Two electrons in an elliptic quantum dot

Two electrons in a trap with frequencies 1 and 1.5 have the relative Hamiltonian H = p² + ¼[x² + 2.25y²] + λ/r on ℝ², in oscillator units, with λ = 14. E₁ ≤ E₂ ≤ … are its triplet levels that are even in x and odd in y.

Bounds, including ρ, are rounded outwards (lower ones down, upper ones up). Gaps come from the printed numbers.

At λ = 0, the levels (i + ½) + 1.5(j + ½), with i even and j odd, begin with 2.75 at (0, 1), 4.75 at (2, 1), 5.75 at (0, 3), 6.75 at (4, 1), 7.75 at (2, 3), 8.75 at (0, 5), 8.75 at (6, 1), 9.75 at (4, 3), 10.75 at (2, 5), 10.75 at (8, 1) and 11.75 at (0, 7). The tangent 14/r ≥ 21/3.06 − 7r²/3.06³ takes 0.97722 off each squared trap frequency, leaving modes 0.1509 and 1.1282. So E₁ ≥ 8.630 from 6.8627 + 0.5 × 0.1509 + 1.5 × 1.1282 and E₂ ≥ 8.932 from 6.8627 + 2.5 × 0.1509 + 1.5 × 1.1282.

Trial functions are rᵏ sin lθ exp(−0.3r²), with θ the angle from the x axis and |l| ≤ k ≤ D. H sends rᵏ to (l² − k²)rᵏ⁻² + λrᵏ⁻¹ + (1.2k + 1.2)rᵏ + (0.2025 − 0.3125 cos²θ)rᵏ⁺², and between l = 1, 3 and 5, cos²θ has diagonal 1/4, 1/2, 1/2 and couplings 1/4 and 1/4.

Levels rise with λ, and if Eₙ₊₁ ≥ ρ, a state with mean η < ρ and variance σ² proves Eₙ ≥ η − σ²/(ρ − η). So start from E₁₁ ≥ 11.75, and raise λ while the Ritz value of E₁₀ (D = 28) stays under that.
λ | Ritz values just below η | η − σ²/(ρ − η) | from here on
2.5 | 9.61, 10.01, 10.61, 11.53 | 11.6585 − (2.2×10⁻¹³)/(11.75 − 11.6585) | E₁₀ ≥ 11.658
2.75 | 8.83, 9.69, 10.13, 10.69 | 11.6084 − (1.4×10⁻¹²)/(11.658 − 11.6084) | E₉ ≥ 11.608
5 | 8.70, 9.67, 10.44, 11.10 | 11.4896 − (1.9×10⁻¹⁴)/(11.608 − 11.4896) | E₈ ≥ 11.489
5.75 | 8.64, 9.00, 9.95, 10.69 | 11.3871 − (2.4×10⁻¹⁴)/(11.489 − 11.3871) | E₇ ≥ 11.387
7.75 | 8.05, 9.39, 9.79, 10.68 | 11.3331 − (9.3×10⁻¹⁴)/(11.387 − 11.3331) | E₆ ≥ 11.333
9.5 | 7.73, 8.74, 10.00, 10.46 | 11.3011 − (4.1×10⁻¹⁵)/(11.333 − 11.3011) | E₅ ≥ 11.301
11.75 | 8.59, 9.60, 10.75 | 11.2664 − (2.0×10⁻¹⁵)/(11.301 − 11.2664) | E₄ ≥ 11.266
13.25 | 9.12, 10.16 | 11.22903 − (3.24×10⁻¹⁵)/(11.266 − 11.22903) | E₃ ≥ 11.229

At λ = 14, take ρ = 11.229. On the lowest two Ritz vectors, each negative eigenvalue μ of H − ρ against (H − ρ)² gives one of Lehmann's lower bounds ρ + 1/μ, from E₂ down. E₁'s gap is relative to its Coulomb shift 6.62.
D | functions | E₂ | E₁ | σ² for E₁ | gap | time
4 | 6 | [9.67, 10.86] | [8.04, 9.55] | 0.44 | 23% | 6 ms
6 | 12 | [10.21, 10.52] | [9.334, 9.395] | 0.081 | 0.92% | 8 ms
8 | 20 | [10.389, 10.446] | [9.3712, 9.3759] | 0.0081 | 0.071% | 10 ms
12 | 42 | [10.43607, 10.43640] | [9.374549, 9.374562] | 2.2×10⁻⁵ | 0.00020% | 20 ms
16 | 72 | [10.43637112, 10.43637169] | [9.374558986, 9.374559001] | 2.5×10⁻⁸ | 2.3×10⁻⁷% | 30 ms
Neither 4.75 nor 8.932 could have served as Temple's ρ for E₁. E₁'s trial state has weights 0.4875, 0.4459, 0.0622, 0.0041, 0.0002 in l = 1, 3, 5, 7, 9, and under 0.0001 in each other l.